Three electrons in a harmonic trap with a barrier, in one dimension

Three electrons (ħ = m = 1) move in the continuum on the whole line, in the potential v(x) = 0.5x² + 2 exp(−(x − 0.5)²/0.25). They have the softened Coulomb repulsion w(r) = 0.5/√(r² + 1). E is the lowest doublet, and E′ the lowest quartet.

Bounds, including those on v, orbital energies and Onsager's cost, are rounded outwards (lower ones down, upper ones up). Tabulated gaps and the percentage recovered come from the printed numbers.

Cutting the line at ±5 with Neumann conditions can only lower E, and v ≥ 12.500 outside. With one, two or three electrons out there, their repulsion dropped and the rest bounded as below, the energy is at least 2.362 + 12.500 = 14.862, 0.980 + 2 × 12.500 = 25.980 or 3 × 12.500 = 37.500. So a lower bound for |x| < 5 holds on the whole line, up to 14.862.

Inside the cuts, orbitals 1 to 4 have energies of at least 0.980, 1.951, 2.703, 3.811. Dropping w gives E ≥ 2 × 0.980 + 1.951 = 3.911.

Onsager: w is positive definite, so the three electrons with countercharges 1, 1.1 and 0.9 at −1.25, −0.25 and 1.25 have energy ≥ 0, self-terms included. In place of their repulsion, v gains w(|x + 1.25|) + 1.1w(|x + 0.25|) + 0.9w(|x − 1.25|), at a cost of ½(3 + 1² + 1.1² + 0.9²)w(0) + 1.1w(1) + 0.99w(1.5) + 0.9w(2.5) ≤ 2.336. The new levels inside the cuts give E ≥ 2 × 2.073 + 2.870 − 2.336 = 4.680, recovering 83% of w's effect (about 0.922).

A preliminary trial state gives E ≤ 4.84. Bazley's inequality w ≥ P[P(w + c)⁻¹P]⁻¹P − c holds for any projection P and shift c > 0. If P keeps the orbital products with energy under the cutoff 4.84 + 3c, all others stay at or above 4.84, and a finite matrix gives the bound. Projected singly, the pairs in the orbitals (1,1,2), even or odd under exchange, would trade means for harmonic means:
pair | number | ⟨w⟩ | 1/⟨1/(w + 0.2)⟩ − 0.2
(1,1) even | 1 | 0.406 | 0.392
(1,2) odd | 1.5 | 0.282 − 0.031 ≈ 0.251 | 0.238
(1,2) even | 0.5 | 0.282 + 0.031 ≈ 0.313 | 0.289
First order is about 3.911 + 0.406 + 1.5 × 0.251 + 0.5 × 0.313 ≈ 4.850. The cutoff 5.44 keeps three doublets and gives 4.811. The best trial state's main configurations in the first eight orbitals have these uncertified weights.
orbitals | energy | in that matrix's lowest state | in the best trial state
(1,1,2) | 2 × 0.980 + 1.951 = 3.911 | 0.9911 | 0.9856
(1,1,3) | 2 × 0.980 + 2.703 = 4.663 | 0.0087 | 0.0088
(1,2,3) | 0.980 + 1.951 + 2.703 = 5.634 | left out | 0.0032
(1,1,4) | 2 × 0.980 + 3.811 = 5.771 | left out | 0.0018
(1,2,2) | 0.980 + 2 × 1.951 = 4.882 | 0.0002 | 0.0002
all others | – | under 0.0005 | 0.0004

Rayleigh–Ritz with walls at ±5 gives upper bounds, and gaps are relative to w's effect, 0.922.
c | cutoff | Neumann states | lower | upper | gap | time
0.2 | 5.44 | 3 | 4.811 | 4.844 | 3.6% | 40 ms
0.7 | 6.94 | 11 | 4.8303 | 4.8341 | 0.41% | 40 ms
1.5 | 9.34 | 30 | 4.83290 | 4.83344 | 0.059% | 50 ms
3 | 13.84 | 120 | 4.833278 | 4.833317 | 0.0042% | 80 ms
7 | 25.84 | 854 | 4.8333048 | 4.8333074 | 0.00028% | 0.68 s
At the fixed cutoff 13.84, c = 0.15 gives 4.833039, c = 1.5 gives 4.833247, c = 3 gives 4.833278 and c = 3.3 gives only the omitted states' 13.84 − 3 × 3.3 = 3.94. Altogether 4.8333048 ≤ E ≤ 4.8333074. Even without w, the enclosures of the orbital energies would leave a gap of 1.7×10⁻⁶.

The same method encloses the other state.
state | bound without w (inside the cuts) | main orbitals and weight | lower | upper | minus E
lowest quartet | 5.634 | (1,2,3), over 99% | 6.3875193 | 6.3875264 | [1.5542119, 1.5542216]

Other repulsions give:
w | E | E′ − E
0.05/√(r² + 1) | [4.00635, 4.00636] | [1.70551, 1.70554]
0.125/√(r² + 1) | [4.14614, 4.14615] | [1.67917, 1.67919]
0.25/√(r² + 1) | [4.37734, 4.37735] | [1.63630, 1.63632]
0.75/√(r² + 1) | [5.28125, 5.28127] | [1.47643, 1.47647]